Vibrational levels v = 0 to 5 of ²³Na²⁰⁸Pb

The ²Π state of ²³Na²⁰⁸Pb, not rotating and with electron spin ignored, is modelled in cm⁻¹ on the whole line by

H = −0.6164 d²/dx² + V, V = 10940y² + 600y⁴ − 300y⁵ + 200y⁶, y = 1 − e⁻ˣ < 1.

Here x = 0.87(r − 3.098) for a bond length r in Å, and the reduced mass 20.701 u gives the kinetic coefficient K = 0.6164. V was fitted to B3LYP/def2-TZVPP energies from 2.74 to 3.63 Å (rms error 0.2 cm⁻¹ about its unrounded minimum) and made to keep a single well outside that range; the rounded numbers define H.

Enclose the eigenvalues E₀ < … < E₅. Could a single Morse curve have these 6 levels? All claims are about this model, not about experiment.

Bounds, including derived ones and any figure marked "at least", are rounded outwards (lower ones down, upper ones up). Unless stated otherwise, widths and differences come from the printed numbers.

A lower bound on E₅ from a trial function needs one on E₆ first. The Morse curve M = 11000y² − 2 lies under V, since V − M ≈ 2 − 60y² + 600y⁴ − 300y⁵ + 200y⁶ is never negative for y ≤ 1 (Sturm's theorem). Its levels, 164.6864(v + ½) − 0.6164(v + ½)² − 2, are lower bounds by the min–max principle: E₀ ≥ 80.1, E₁ ≥ 243.6, E₂ ≥ 405.8, E₃ ≥ 566.8, E₄ ≥ 726.6, E₅ ≥ 885.1 and E₆ ≥ 1042.4.

As trial functions take φ_v = exp(−(132.994 − v)x − 133.5e⁻ˣ) L_v^(265.988 − 2v)(267e⁻ˣ), with L a Laguerre polynomial. They are the eigenfunctions of a Morse curve close to 10986(y − 4.49×10⁻⁵)², and their mean energies ε and variances σ² are rational. Kato's inequalities, ε − σ²/(β − ε) ≤ E_v ≤ ε + σ²/(ε − α) for E_(v−1) ≤ α < ε < β ≤ E_(v+1), pass each level's best bound so far to its neighbour. Going down, the first step is 886.161464 − 0.38749/(1042.4 − 886.161464) for E₅. Going up from E₀ ≤ 81.98982, the first step is 245.094607 + 0.05727/163.104787 for E₁.

v | ε | σ² | lower | upper
0 | 81.989816 | 0.03299 | 81.98961 | 81.98982
1 | 245.094607 | 0.05727 | 245.09425 | 245.09496
2 | 407.065518 | 0.09301 | 407.06493 | 407.06610
3 | 567.901192 | 0.1244 | 567.90041 | 567.90197
4 | 727.600284 | 0.19162 | 727.59907 | 727.60149
5 | 886.161464 | 0.38749 | 886.15898 | 886.16391

Lehmann's method uses all functions at once: if (H − λ)(H − 1042.4) is negative on a j-dimensional space, at least j levels lie between λ and 1042.4, and as at most 6 lie below that, E_(6−j) > λ. Take exp(−(127.994 + k)x − 133.5e⁻ˣ) for k = 0, …, N − 1, which span φ₀ to φ₅ at N = 6. With Ritz values from above, the widths, in parts per million of the fundamental (163.1 cm⁻¹), are as follows. The first row is the table above, and the others are taken before rounding. Only the first row's time includes optimizing the exponents.

functions | E₀ | E₁ | E₂ | E₃ | E₄ | E₅ | time
one each | 1.3 | 4.4 | 7.2 | 9.6 | 15 | 30 | 600 ms
N = 6 | <0.001 | 0.028 | 0.28 | 0.94 | 3.0 | 15 | 7 ms
N = 10 | <0.001 | <0.001 | <0.001 | <0.001 | <0.001 | 0.075 | 10 ms
N = 14 | <0.001 | <0.001 | <0.001 | <0.001 | <0.001 | <0.001 | 20 ms

For v = 3, ε is provably below E_v (by 8.0×10⁻⁶), so the mean alone would have been a false upper bound. The best of these enclosures for ²³Na²⁰⁸Pb, rounded outwards, are:

v | E_v | E_v − 2E_(v−1) + E_(v−2)
0 | [81.98971, 81.98972] | –
1 | [245.09445, 245.09446] | –
2 | [407.06546, 407.06547] | [−1.13375, −1.13371]
3 | [567.90120, 567.90121] | [−1.13529, −1.13525]
4 | [727.60015, 727.60016] | [−1.13681, −1.13677]
5 | [886.16082, 886.16083] | [−1.13830, −1.13826]

A Morse spectrum has equal second differences, so these levels are not one. Extrapolating it from the lowest three gives 10E₂ − 15E₁ + 6E₀ for v = 5. That lies in [886.17596, 886.17627], and is too high by at least 0.015 cm⁻¹.

Gaps and ratios use the printed bounds unless stated. Intermediate decimals and uncertified values are each rounded from full precision.